Josephson array at offset charge 1/2 on the square lattice: moment bootstrap

On the infinite square lattice, each site has a phase θ and an integer charge n = −i∂/∂θ. A site has 4 neighbours. With ν = n − 1/2 and θ_ij = θ_i − θ_j,
H = ½ Σ ν_i² − 0.1 Σ_⟨ij⟩ cos θ_ij.
Bound the ground-state energy per site, e.

Bounds and proved ranges are rounded outwards (lower ends down, upper ends up). Gaps come from the rounded bounds.

A first lower bound is an uncertainty relation. Let C + iS = 0.1 Σ_j exp i(θ − θ_j) around a site, so that C² + S² ≤ 0.16. For A = ν − i(3/4)S, A†A ≥ 0 reads ν² ≥ ¾C − (9/16)S². A site's energy is at least ½ν² − ½C ≥ (9/32)C² − (1/8)C − 0.045, so e ≥ −53/900. Using instead ν² ≥ 1/4 and C ≤ 0.4 gives −0.075.

Trial states give the upper bounds 0.0643 from a mean-field product with ⟨n⟩ = 0.50 and |⟨exp iθ⟩| = 0.60; 0.0616 from a product of clusters of 4 sites.

The bootstrap works with the moments of a large periodic lattice's ground state, which stays a ground state when averaged over the space group, complex conjugation, the global phase and (θ, ν) → (−θ, −ν). Let 1 be a neighbour of site 0, with a prime for another such neighbour, and average over the choices. Products are Weyl-ordered. Then
e = ½⟨ν²⟩ − 0.2⟨cos(θ₀ − θ₁)⟩.
Minimizing this under constraints that the ground state obeys gives a lower bound. For any operators O, the matrix ⟨O†O′⟩ is positive (positivity), and ⟨[H, O]⟩ = 0 (stationarity). As no O can lower the energy, the matrix G(O, O′) = ½⟨O†[H, O′] + O′†[H, O]⟩ is positive too (stability). For example,
⟨[H, ν₀ exp i(θ₀ − θ₁)]⟩ = −0.05 − 0.15⟨cos(θ₁ − θ₁′)⟩ − ⟨ν₀ν₁ cos(θ₀ − θ₁)⟩ + ⟨ν₀² cos(θ₀ − θ₁)⟩ + 0.05⟨cos(2θ₀ − 2θ₁)⟩ + 0.15⟨cos(2θ₀ − θ₁ − θ₁′)⟩ = 0
G(ν, ν) = 0.2⟨cos(θ₀ − θ₁)⟩
G(exp(iθ), exp(iθ)) = 1/2
G(ν exp(iθ), ν exp(iθ)) = 1/8 + (3/2)⟨ν²⟩ + 0.2⟨cos(θ₀ − θ₁)⟩
G(exp(iθ), ν exp(iθ)) = 1/4 + ⟨ν²⟩

The first rung is positivity for the operators 1, ν₀, and ν_j and exp ±iθ_0j for the 4 neighbours j of site 0. Later rungs add stationarity and stability, which grow with the moments in use, and these groups of operators (not counting any that the first rung has):
phases (25 operators): exp iθ within three steps
far (32 operators): ν and exp iθ_ij on bonds with an end within one step
two-step (28 operators): exp iθ_ik for two-step paths ijk that contain site 0
doubles (44 operators): exp 2iθ_ij on bonds at site 0, and exp ±i(θ_ji + θ_jk) for paths ijk that contain site 0
kicks (26 operators): exp iθ_i times 1, ν_i, ν_j or exp iθ_ij on the same bonds
currents (16 operators): ν_i exp ±iθ_ij there
integers: ⟨O†N(N − 1)O′⟩ is positive for phase factors O, as N = n₀ or n₀ + n_j is a whole number
Each dual certificate is checked in interval arithmetic. Its residual is controlled by a priori bounds from ⟨ν²⟩ ≤ 0.66, which holds because e is at most the energy of n = 0.

Each row keeps the earlier constraints. Where there was a choice, the first column shows the gap that each candidate would leave, and the best was taken. Gaps to 0.0616 are relative to the best trial state's gain over the state n = 0, which is 1/8 − 0.0616 = 0.0634.
gap if added | added | moments | largest matrix | e ≥ | gap | seconds (other candidates excluded)
– | first rung | 10 | 14 | −0.0423 | 164% | 0.02
phases 164%, far 159%, two-step 143%, doubles 139%, kicks 125%, currents 126%, integers 96%, stationarity 164%, stability 164% | integers | 42 | 14 | 0.0009 | 96% | 0.02
phases 96%, far 89%, two-step 81%, doubles 73%, kicks 43%, currents 42%, stationarity 95%, stability 96% | currents | 48 | 30 | 0.0350 | 42% | 0.02
phases 36%, far 33%, two-step 26%, doubles 37%, kicks 35%, stationarity 42%, stability 41% | two-step | 145 | 58 | 0.0452 | 26% | 0.09
phases 26%, far 25%, doubles 25%, kicks 26%, stationarity 26%, stability 26% | far | 192 | 90 | 0.0456 | 25% | 0.1
phases 25%, doubles 24%, kicks 25%, stationarity 24%, stability 25% | doubles | 330 | 134 | 0.0462 | 24% | 0.4
phases 24%, kicks 24%, stationarity 23%, stability 23% | stationarity | 330 | 134 | 0.0469 | 23% | 0.4
phases 23%, kicks 23%, stability 23% | stability | 430 | 134 | 0.0472 | 23% | 1
phases 23%, kicks 23% | phases | 437 | 134 | 0.0472 | 23% | 0.9
– | kicks | 513 | 134 | 0.0478 | 22% | 1
The last rung has 50 stationarity equations. Its gap is 115% without integers, 24% without currents, 23% without kicks, 23% without two-step, 23% without phases and still 22% without any one of doubles, far, stationarity or stability.

Some optimal moments of the first and last rungs follow. They are uncertified, and quantities at an optimum use their unrounded values. Extremizing a moment on the last rung, with the energy held below the best trial state's, proves a range for it. A dash marks a first-rung moment that isn't in e.
moment | first rung | last rung | proved range
⟨ν²⟩ | 0.064 | 0.270 | 0.254 to 0.312
⟨cos(θ₀ − θ₁)⟩ | 0.37 | 0.44 | 0.32 to 0.48
⟨ν₀ν₁⟩ | – | −0.05 | −0.14 to 0.07
⟨cos(2θ₀ − 2θ₁)⟩ | – | 0.01 | −0.04 to 0.08
At the last optimum, G(exp(iθ), ν exp(iθ))² ≤ G(exp(iθ), exp(iθ)) G(ν exp(iθ), ν exp(iθ)) reads 0.520² ≤ 0.500 × 0.617. In all, 0.0478 ≤ e ≤ 0.0616.

With integers, currents, two-step, far and doubles added, at other Josephson couplings:
factor | e ≥ | trial state's e | ⟨ν²⟩
1/4 | 0.1071 | 0.1113 | 0.249 to 0.266
1/2 | 0.0881 | 0.0961 | 0.249 to 0.289
2 | −0.051 | −0.023 | 0.25 to 0.47
4 | −0.281 | −0.234 | 0.28 to 0.72